Closing an energy window from both sides: 9 electrons in 9 orbitals of F₂⁺ at 1.65 Å

F₂⁺, with its nuclei 1.65 Å apart along z. We keep 9 electrons in 9 localized ROHF/cc-pVDZ orbitals of the doublet, and freeze the other 8. Filled in the mean field: 1 = σ(F1–F2), 2 = px(F1), 3 = px(F2), 4 = πy(F1–F2). Half filled: 5 = πy*(F1–F2). Empty: 6 = σ*(F1–F2), 7 = outer πy(F1–F2), 8 = outer πx(F1–F2), 9 = outer πx′(F1–F2). Outer orbitals lie beyond the valence shells.

H = Σ h_pq E_pq + ½ Σ (pq|rs)(E_pq E_rs − δ_qr E_ps), where E_pq = a_p†a_q + b_p†b_q, and a and b annihilate up and down electrons. Our bounds are for this finite model, defined by these rounded integrals, with h_pq = h_qp, (pq|rs) = (qp|rs) = (rs|pq) and all others zero. Repulsion integrals under 12 were replaced by their mean field. All energies are in millihartree.
h11 = −5948, h22 = −5697, h33 = −5697, h44 = −5645, h55 = −5707, h66 = −5728, h77 = −3563, h88 = −3504, h99 = −3102, h23 = −34, h28 = 576, h29 = 606, h38 = 576, h39 = −606, h47 = 883
(11|11) = 669, (11|22) = 593, (11|33) = 593, (11|44) = 585, (11|55) = 597, (11|66) = 664, (11|77) = 506, (11|88) = 500, (11|99) = 469, (22|22) = 978, (22|33) = 306, (22|44) = 580, (22|55) = 599, (22|66) = 611, (22|77) = 498, (22|88) = 522, (22|99) = 500, (33|33) = 978, (33|44) = 580, (33|55) = 599, (33|66) = 611, (33|77) = 498, (33|88) = 522, (33|99) = 500, (44|44) = 614, (44|55) = 634, (44|66) = 598, (44|77) = 523, (44|88) = 483, (44|99) = 462, (55|55) = 658, (55|66) = 617, (55|77) = 534, (55|88) = 494, (55|99) = 473, (66|66) = 685, (66|77) = 511, (66|88) = 503, (66|99) = 480, (77|77) = 475, (77|88) = 437, (77|99) = 417, (88|88) = 465, (88|99) = 444, (99|99) = 434
(12|12) = 25, (13|13) = 25, (14|14) = 28, (15|15) = 22, (16|16) = 288, (17|17) = 13, (18|18) = 13, (24|24) = 24, (25|25) = 25, (26|26) = 27, (28|28) = 90, (29|29) = 78, (34|34) = 24, (35|35) = 25, (36|36) = 27, (38|38) = 90, (39|39) = 78, (45|45) = 328, (46|46) = 25, (47|47) = 90, (56|56) = 28, (57|57) = 104, (78|78) = 17, (79|79) = 13, (89|89) = 164
(11|28) = −71, (11|29) = −79, (11|38) = −71, (11|39) = 79, (11|47) = −105, (22|16) = 265, (22|28) = −194, (22|29) = −168, (22|39) = 18, (22|45) = 284, (22|47) = −120, (22|57) = −133, (22|89) = 218, (33|16) = −265, (33|29) = −18, (33|38) = −194, (33|39) = 168, (33|45) = −284, (33|47) = −120, (33|57) = 133, (33|89) = −218, (44|28) = −77, (44|29) = −78, (44|38) = −77, (44|39) = 78, (44|47) = −125, (55|28) = −86, (55|29) = −86, (55|38) = −86, (55|39) = 86, (55|47) = −142, (66|28) = −88, (66|29) = −90, (66|38) = −88, (66|39) = 90, (66|47) = −128, (77|28) = −55, (77|29) = −58, (77|38) = −55, (77|39) = 58, (77|47) = −83, (88|28) = −53, (88|29) = −57, (88|38) = −53, (88|39) = 57, (88|47) = −75, (99|28) = −50, (99|29) = −49, (99|38) = −50, (99|39) = 49, (99|47) = −70
(12|26) = 25, (13|36) = −25, (14|56) = 27, (15|46) = 23, (16|28) = −81, (16|29) = −63, (16|38) = 81, (16|39) = −63, (16|45) = 261, (16|57) = −124, (16|89) = 173, (24|25) = 24, (28|29) = 82, (28|45) = −86, (28|47) = 49, (28|57) = 56, (28|89) = −57, (29|45) = −65, (29|47) = 47, (29|57) = 48, (29|89) = −39, (34|35) = −24, (38|39) = −82, (38|45) = 86, (38|47) = 49, (38|57) = −56, (38|89) = 57, (39|45) = −65, (39|47) = −47, (39|57) = 48, (39|89) = −39, (45|57) = −151, (45|89) = 188, (57|89) = −81

We want a narrow window on the energy E of the lowest doublet. Is the lower bound or the trial state more at fault? The variational 2-RDM (two-electron reduced density matrix) lower bound, or bootstrap, is a semidefinite program. Its unknowns are the one- and two-body moments (expectation values), and it minimizes ⟨H⟩ under conditions that the true state meets. The moments that it finds, the minimizer, need not be those of any state. They can be taken real, and averaged over spin rotations and the changes of orbitals' signs that leave H unchanged. For an open shell, averaging over rotations makes the program smaller but the bound weaker. We start with the sum rules ⟨N⟩ = 9, ⟨E_pq N⟩ = 9⟨E_pq⟩ and ⟨S²⟩ = ¾, and with ⟨O†O⟩ ≥ 0 for every O that removes two electrons (the P condition), adds two (Q) or moves one (G). At each step we try further conditions, going on to larger ones, up to a limit, if none gains much. We shortlist them by their results, and from that list keep the cheapest that gains at least half as much as the best. We then try some larger trial states, and take the smallest that would gain more than that condition did. As if full CI were out of reach, we allow at most 7497 coefficients.

For orbital 1, say, α1 = a1†a1, β1 = b1†b1, α1′ = 1 − α1, n1 = E11, m1 = 2 − n1, q1 = n1 − 1, S1 is its spin, and z1, s1 and d1 project on zero, single and double occupation. A configuration lists the number of electrons in each orbital. The upper bound comes from a cheap configuration-interaction (CI) trial state, here CI in the configurations 222210000, 122121000, 022212000, 222110100, 122201100, 121211010, 112211010, 221120010 and 212120010, at −31479.948. Its main configurations, with their weights rounded down, are 222210000 88.0%, 122121000 7.6%, 022212000 3.6%, 222110100 0.23%, 121211010 0.09%, 112211010 0.09%. We start from the minimizer's likeliest configuration, and add others, now and later, in order of their gains in perturbation theory. Numbers are computed in floating point unless they are called proved. Proved bounds are rounded outwards. Unproved energies and gains can be off by 1 in their last digit, as we round them so that they add up. Working uses the printed numbers, an expectation value given without working uses the unrounded moments, and a 0 may be a small number rounded.

Step 1. P, Q and G give −31574.675, which leaves a gap of 94.727. We show a few of the moments, rounded, in units of 10⁻⁴. We mostly pick ones that differ a lot from the trial state's, or that a test below depends on.
moment | meaning | trial state | minimizer
d7 | outer πy(F1–F2) doubly occupied | 0 | 54
m2 | holes in px(F1) | 18 | 1541
m3 | holes in px(F2) | 18 | 1541
n6 | electrons in σ*(F1–F2) | 1524 | 3255
q5 | excess electrons in πy*(F1–F2) | 778 | 2781
s5 | πy*(F1–F2) singly occupied | 9207 | 7041
S5·S7 | spin correlation of πy*(F1–F2) and outer πy(F1–F2) | −6 | −58
Against the trial state, the minimizer changes the terms of H that move no electrons by +112.83. Among the others, it saves most on moving an electron from πy(F1–F2) to πy*(F1–F2) (−40.19), then an electron from σ(F1–F2) to σ*(F1–F2) (−35.28), then a pair from σ(F1–F2) to σ*(F1–F2) (−20.62).

Erdahl's T1 condition is ⟨O†O + OO†⟩ ≥ 0 for any sum O of products of three annihilators. The three-body terms cancel. T2 is like T1, but for products of a creator followed by two annihilators. The negative eigenvalues of the whole T1 matrix, over spin orbitals, add up to −5036 in those units, with most weight on products of the orbitals 166 (7%), 457 (5%), 238 (5%) and 147 (5%). Those of T2 add up to −12349, led by 1†16 (6%), 1†14 (4%), 1†46 (3%) and 5†16 (2%).

To find the numbered tests, we scan thousands of simple inequalities at the minimizer, and pick a few that it breaks, favouring short ones with a large estimated gain.

(1) An odd number of electrons in πy*(F1–F2) leaves a net spin. With Y = q5 and T = S5 + 2 S7, Y + 2Tz is odd, so its square is at least 1, and averaging over rotations gives 3Y² + 4T² ≥ 3.
⟨Y²⟩ = ⟨1 − s5⟩ = 10000 − 7041 = 2959
⟨T²⟩ = ⟨¾ s5 + 3 s7 + 4 S5·S7⟩ = ¾(7041) + 3(13) + 4(−58) ≈ 5088
⟨3Y² + 4T² − 3⟩ = 3(2959) + 4(5088) − 30000 = −771, which is impossible. The trial state gives 268.

(2) While outer πy(F1–F2) holds one electron, the other orbitals have spin 0 or 1, to make ½ in all. Then S7·S = ½(S² + S7² − (S − S7)²) is ¾ or −¼. So S7·S ≥ −¼ s7.
⟨S7·S⟩ = ⟨¾ s7 + S1·S7 + S2·S7 + S3·S7 + S4·S7 + S5·S7 + S6·S7 + S7·S8 + S7·S9⟩ = ¾(13) + 4 + (−2) + (−2) + (−29) + (−58) + (−13) + 15 + 2 ≈ −73
⟨¼ s7 + S7·S⟩ = ¼(13) + (−73) ≈ −70, which is impossible. The trial state gives 28.2.

Three sets in braces give the orbitals for each of O's three factors. We can ask that a few orbitals have a positive reduced density matrix, with only the electron numbers and spins that the other orbitals can complete. Its higher moments are new unknowns, shared with any other condition on those orbitals. Three-positivity is ⟨O†O⟩ ≥ 0 for every O with terms of degree one and three, with the three-body moments as new unknowns.
A condition's cost is its number of Lagrange multipliers: one for an equation or inequality, and r(r + 1)/2 for each spin block with r rows, which makes 10044 for P, Q and G. Its least eigenvalue is that of its matrix at the current minimizer, in the moments' units, with a row for each distinct product of operators. Its gain is the rise in the bound when we add it and solve again. A density matrix has a row for each allowed state. Higher moments are chosen to make the least eigenvalue as large as possible, even where kept conditions share them.
To search for good orbitals for a type of condition, we estimate the gains of many choices, solve with up to three of the most promising, and list the best. Other candidates may just take the orbitals of a numbered test. In all we solve with 9 conditions, and list 6.
condition | cost | least eigenvalue | gain
(2) for every choice of orbitals | 9 | – | 1.012
(1) for every choice of orbitals | 72 | – | 0.791
density matrix of {4,5,7,8} | 945 | −0.95 | 5.399
three-positivity on {4,5,7} | 1094 | −50 | 4.912
T1 on {4,7}{1,2,5,7}{2,4,5,6} | 1126 | −55 | 1.614
density matrices of {2,4,5,7} and {4,5,7,8} | 1890 | −0.95 | 5.477
We keep the density matrix of {4,5,7,8}, and the gap falls to 89.328.

We can also lower the upper bound. The trial state has 22 coefficients, one for each spin-adapted configuration, and we try some with more.
trial state | coefficients | fall in energy
the same CI with 022112100, 021122010, 012122010, 220210011, 202210011, 222010200, 221110110 and 212110110 added | 43 | 22.858
CISD (up to two electrons moved from 222210000) | 461 | 32.756
multireference CISD (up to two electrons moved from 222210000, 122121000 or 022212000) | 1364 | 52.506
CISDTQ (up to four electrons moved from 222210000) | 5151 | 53.704
We move to the same CI with 022112100, 021122010, 012122010, 220210011, 202210011, 222010200, 221110110 and 212110110 added, at −31502.806, and the gap falls to 66.470.

Step 2. The unit is now 10⁻³.
moment | meaning | trial state | minimizer
n6 | electrons in σ*(F1–F2) | 169 | 314
s5 | πy*(F1–F2) singly occupied | 915 | 775
z1 | σ(F1–F2) empty | 43 | 63
m2n8 | holes in px(F1) times electrons in outer πx(F1–F2) | 5 | 22
S1·S4 | spin correlation of σ(F1–F2) and πy(F1–F2) | −24 | −59

The negative eigenvalues of T1 add up to −432, led by 166 (8%), 238 (7%), 466 (7%) and 128 (5%). Those of T2 add up to −1102, led by 1†16 (7%), 1†14 (5%), 1†46 (4%) and 5†16 (3%).

(3) W = 3 S1·S6 + 2 S1·S4 vanishes unless σ(F1–F2) has an unpaired electron. If only orbital 6 has one too, W ≥ −9/4, and if only 4 has, W ≥ −3/2. If both have, W is 5/4 in the quartet and −5/4 ± ½√7 in the doublets. So, rounding down, W ≥ −(21/8) s1.
⟨(21/8) s1 + 3 S1·S6 + 2 S1·S4⟩ = (21/8)(81) + 3(−56) + 2(−59) ≈ −73, which is impossible. The trial state gives 6.1.

(4) An odd number of electrons in px(F1), px(F2) and outer πx(F1–F2) leaves a net spin. With Y = m2 + m3 − n8 − 1 and T = S2 + S3 + S8, Y + 2Tz is odd, so 3Y² + 4T² ≥ 3.
⟨Y²⟩ = ⟨1 − m2 − m3 + 3 n8 + 2 z2 + 2 z3 + 2 d8 + 2 m2m3 − 2 m2n8 − 2 m3n8⟩ = 1000 − 84 − 84 + 3(17) + 2(7) + 2(7) + 2(7) + 2(2) − 2(22) − 2(22) = 841
⟨T²⟩ = ⟨¾ s2 + ¾ s3 + ¾ s8 + 2 S2·S3 + 2 S2·S8 + 2 S3·S8⟩ = ¾(70) + ¾(70) + ¾(3) + 2(−1) + 2(−6) + 2(−6) ≈ 81
⟨3Y² + 4T² − 3⟩ = 3(841) + 4(81) − 3000 = −153, which is impossible. The trial state gives 0.

T2′ extends T2 by letting each of its two squares add its own single annihilators, on any of the same orbitals, to O.
We solve with 10 conditions, and list 8.
condition | cost | least eigenvalue | gain
(4) for every choice of orbitals | 84 | – | 0.206
density matrix of {1,4,6} | 105 | −1.1 | 1.972
density matrix of {2,3,8} | 105 | −0.38 | 0.449
T2′ on {1,4}†{6}{1,4} | 115 | −14 | 1.003
density matrices of {1,4,6}, {2,3,8} and {3,8,9} | 315 | −1.1 | 2.596
density matrix of {1,4,5,6} | 945 | −0.89 | 3.549
T1 on {2,3}{2,8,9}{1,4,5,6,7} | 1865 | −4.7 | 2.474
density matrices of {2,4,5,7} and {4,5,7,8} | 1890 | 0 | 0.078
The last addition has cut the gain of the density matrices of {2,4,5,7} and {4,5,7,8} from 5.477 to 0.078. We keep the density matrix of {1,4,6}, and the gap falls to 64.498.

trial state | coefficients | fall in energy
CISD (up to two electrons moved from 222210000) | 461 | 9.898
CI with at most one singly occupied orbital | 630 | −72.954
multireference CISD (up to two electrons moved from 222210000 or 122121000) | 1130 | 27.897
multireference CISD (up to two electrons moved from 222210000, 122121000 or 022212000) | 1364 | 29.648
We move to CISD (up to two electrons moved from 222210000), at −31512.704, and the gap falls to 54.600.

Step 3. The unit is now 10⁻⁴.
moment | meaning | trial state | minimizer
d8 | outer πx(F1–F2) doubly occupied | 10 | 69
q5 | excess electrons in πy*(F1–F2) | 710 | 3860
s5 | πy*(F1–F2) singly occupied | 9265 | 5832
S2·S8 | spin correlation of px(F1) and outer πx(F1–F2) | −20 | −62
S3·S8 | spin correlation of px(F2) and outer πx(F1–F2) | −20 | −62
Against the trial state, the minimizer changes the terms of H that move no electrons by +87.35. Among the others, it saves most on moving an electron from σ(F1–F2) to σ*(F1–F2) (−58.44), then an electron from πy(F1–F2) to πy*(F1–F2) (−33.69), then a pair from σ(F1–F2) to σ*(F1–F2) (−28.41).

The negative eigenvalues of T1 add up to −3734, led by 238 (9%), 128 (6%), 138 (6%) and 239 (5%). Those of T2 add up to −9347, led by 1†16 (6%), 8†68 (3%), 6†18 (3%) and 8†18 (3%).

(5) The spin of outer πx(F1–F2) can't pair fully with px(F1) and px(F2) at once. They have spin j ≤ 1, and its product with a spin ½ is at least −(j + 1)/2. So S8·(S2 + S3) ≥ −s8.
⟨s8 + S2·S8 + S3·S8⟩ = 31 + (−62) + (−62) = −93, which is impossible. The trial state gives 27.7. Mixing in 93/120.7 ≈ 77% of the trial state would repair it, so alone it can close at most that much of the gap.

(6) The spin of px(F2) can couple to outer πx(F1–F2) only while that holds one electron, and S3·S8 is −¾ in a singlet and ¼ in a triplet. So S3·S8 ≥ −¾ s8.
⟨¾ s8 + S3·S8⟩ = ¾(31) + (−62) ≈ −39, which is impossible. The trial state gives 31. So alone it can close at most 39/70 ≈ 56% of the gap.

Braces limit O to some orbitals.
We solve with 14 conditions, and list 9. From a long list like this one we also drop some at random, but never the best of all.
condition | cost | least eigenvalue | gain
(6) alone | 1 | – | 0.064
(5) alone | 1 | – | 0.201
(6) for every choice of orbitals | 72 | – | 0.076
density matrix of {2,3,8,9} | 945 | −1.1 | 1.468
density matrix of {1,4,5,6} | 945 | −4.0 | 1.577
T2′ on {2,3,8}†{2,8}{2,3,9} | 981 | −61 | 0.388
T1 on {2,3}{2,8,9}{4,5,7,8} | 1074 | −66 | 1.637
T1 on {2,3,4,5,7,8,9} | 6958 | −66 | 2.139
T2 on {1,2,3,6,8,9}†{3,6,8}{1,2,3,6} | 8745 | −62 | 0.465
We keep the density matrix of {1,4,5,6}, and the gap falls to 53.023.

trial state | coefficients | fall in energy
the same CI with 022112100, 021122010 and 012122010 added | 467 | 9.884
the same CI with 022112100, 021122010, 012122010, 021122001, 012122001, 121111110, 112111110, 120121011 and 102121011 added | 509 | 14.021
multireference CISD (up to two electrons moved from 222210000, 122121000 or 022212000) | 1364 | 19.750
CISDT (up to three electrons moved from 222210000) | 2141 | 9.322
We move to the same CI with 022112100, 021122010 and 012122010 added, at −31522.588, and the gap falls to 43.139.

Step 4.
moment | meaning | trial state | minimizer
d8 | outer πx(F1–F2) doubly occupied | 9 | 65
m2 | holes in px(F1) | 90 | 3010
q5 | excess electrons in πy*(F1–F2) | 783 | 5506
s5 | πy*(F1–F2) singly occupied | 9189 | 4253
E32n8 | an electron from px(F1) to px(F2), times electrons in outer πx(F1–F2) | 22 | −44

The negative eigenvalues of T1 add up to −3063, led by 238 (10%), 128 (6%), 138 (6%) and 239 (5%). Those of T2 add up to −8424, led by 1†16 (7%), 8†68 (3%), 1†26 (3%) and 1†36 (3%).

(7) This tests the amplitude for moving an electron from px(F1) to px(F2) with the T2 operators u = b8†a2a8 and v = b8†a3a8, writing (u,v) for ⟨u†v + vu†⟩.
(u,u) = ⟨α2α8β8′ + α2′α8′β8⟩ = ⟨½ n8 − d8 + ⅔ S2·S8⟩ = ½(161) − 65 + ⅔(−60) = −24.5, which is already impossible
(v,v) = ⟨α3α8β8′ + α3′α8′β8⟩ = ⟨½ n8 − d8 + ⅔ S3·S8⟩ = ½(161) − 65 + ⅔(−60) = −24.5, which is already impossible
(u,v) = ⟨a3†a2α8 − a3†a2β8⟩ = ⟨−⅙ E32n8 − ⅓ E82E38⟩ = −⅙(−44) − ⅓(−57) ≈ 26.3
For O = u − v, (O,O) = −24.5 + (−24.5) − 2(26.3) ≈ −102, which is impossible. The trial state gives 29.5.

We solve with 10 conditions, and list 7.
condition | cost | least eigenvalue | gain
T2 on {8}†{8}{2,3} | 13 | −50 | 0.266
(7) for every choice of orbitals | 252 | – | 0.266
density matrices of {2,3,8}, {2,8,9}, {3,6,8} and {3,8,9} | 420 | −3.7 | 0.755
three-positivity on {2,3,8} | 1094 | −37 | 0.521
T2′ on {1,2,3,8}†{6,8}{1,2,3} | 2011 | −98 | 0.650
T1 on {2,8,9}{2,3,4,8}{2,3,5,7} | 2656 | −60 | 1.708
T1 on {2,3,4,5,7,8,9} | 6958 | −60 | 2.093
We keep T1 on {2,8,9}{2,3,4,8}{2,3,5,7}, and the gap falls to 41.431.

trial state | coefficients | fall in energy
the same CI with 021122001, 012122001, 120121011 and 102121011 added | 481 | 3.270
multireference CISD (up to two electrons moved from 222210000, 122121000 or 022212000) | 1364 | 9.866
CI with at most three singly occupied orbitals | 3990 | −7.451
CISDTQ (up to four electrons moved from 222210000) | 5151 | 11.064
We move to the same CI with 021122001, 012122001, 120121011 and 102121011 added, at −31525.858, and the gap falls to 38.161.

Step 5.
moment | meaning | trial state | minimizer
m2 | holes in px(F1) | 98 | 3349
q5 | excess electrons in πy*(F1–F2) | 822 | 5995
s5 | πy*(F1–F2) singly occupied | 9150 | 3702
z1 | σ(F1–F2) empty | 396 | 591
S1·S2 | spin correlation of σ(F1–F2) and px(F1) | 0 | −198
Against the trial state, the minimizer changes the terms of H that move no electrons by +70.02. Among the others, it saves most on moving an electron from σ(F1–F2) to σ*(F1–F2) (−101.25), then an electron from πy(F1–F2) to πy*(F1–F2) (−34.58).

The negative eigenvalues of T1 add up to −1695, led by 128 (9%), 138 (9%), 139 (6%) and 129 (6%). Those of T2 add up to −7004, led by 1†16 (9%), 1†36 (4%), 1†26 (4%) and 1†12 (4%).

(8) Let T = S1 + S8, the spin of σ(F1–F2) and outer πx(F1–F2), and R = S − T. They must couple to spin ½, so T·S = ½(S² + T² − R²) is 0 if T² = 0, and otherwise has these ranges: T² = ¾, −¼ to ¾; T² = 2, −½ to 1. So T² + 3 T·S ≥ 0.
⟨T²⟩ = ⟨¾ s1 + ¾ s8 + 2 S1·S8⟩ = ¾(891) + ¾(49) + 2(3) = 711
⟨T·R⟩ = ⟨S1·S2 + S1·S3 + S1·S4 + S1·S5 + S1·S6 + S1·S7 + S1·S9 + S2·S8 + S3·S8 + S4·S8 + S5·S8 + S6·S8 + S7·S8 + S8·S9⟩ = −198 + (−198) + (−171) + 9 + (−579) + 4 + (−2) + (−54) + (−54) + (−2) + (−2) + (−21) + 1 + (−12) = −1279
With T·S = T² + T·R, ⟨T² + 3 T·S⟩ = ⟨4 T² + 3 T·R⟩ = 4(711) + 3(−1279) = −993, which is impossible. The trial state gives 227. So alone it can close at most 993/1220 ≈ 81% of the gap.

Doublet or quartet limits O to that spin.
We solve with 9 conditions, and list 7.
condition | cost | least eigenvalue | gain
(8) alone | 1 | – | 0.787
(8) for every choice of orbitals | 36 | – | 0.787
T1 on {8,9}{1,3,6}{1,2,6,8,9} | 940 | −32 | 0.639
three-positivity on {2,3,8} | 1094 | −18 | 0.220
quartet T2 on {1,2,3,4,6,8} | 4095 | −149 | 1.684
T1 on {2,3,4,5,7,8,9} | 6958 | −14 | 0.385
T2′ on {1,2,3,4,6}†{1,2,6}{1,2,3,4,5,6} | 12708 | −264 | 2.548
We keep quartet T2 on {1,2,3,4,6,8}, and the gap falls to 36.477.

trial state | coefficients | fall in energy
the same CI with 121111110, 112111110, 220122000 and 202122000 added | 511 | 2.036
the same CI with 121111110, 112111110, 220122000, 202122000, 120121020, 102121020, 121111101 and 112111101 added | 543 | 3.326
multireference CISD (up to two electrons moved from 222210000 or 122121000) | 1130 | 4.845
CISDTQ (up to four electrons moved from 222210000) | 5151 | 7.794
We move to the same CI with 121111110, 112111110, 220122000 and 202122000 added, at −31527.894, and the gap falls to 34.441.

We stop here, at our limit of five steps.

These five additions cost 8746. Leaving out each addition in turn would lose 6.469, 0.000, 2.294, 1.765 and 1.684. So the density matrix of {1,4,6} could now be dropped. For comparison, with the last trial state, P, Q and G would leave 41.904 with all of T1 at a cost of 32490, or 21.707 with all of T2′ at a cost of 332028.

For the member of the multiplet with Sz = S, which S₊ annihilates, instead of the average over rotations, P, Q and G alone would cost 29151 and leave an energy gap of 38.613.

For the conditions that we kept, the Lagrange multipliers write H as a constant plus terms with nonnegative expectation values (a sum-of-squares certificate, too long to print). Rounding them and the trial state, checking in exact arithmetic and rounding the result outwards proves −31562.336 ≤ E ≤ −31527.893.
Evaluating the certificate in the trial state shows where the remaining gap is, rounded so as to add up: 1.060 in P, 3.399 in Q, 26.306 in G, 2.113 in the density matrix of {4,5,7,8}, 0.069 in the density matrix of {1,4,6}, 0.831 in the density matrix of {1,4,5,6}, 0.314 in T1 on {2,8,9}{2,3,4,8}{2,3,5,7} and 0.349 in quartet T2 on {1,2,3,4,6,8}. Full CI, which is affordable here, gives −31534.128, so 6.234 of the gap is the trial state's own error.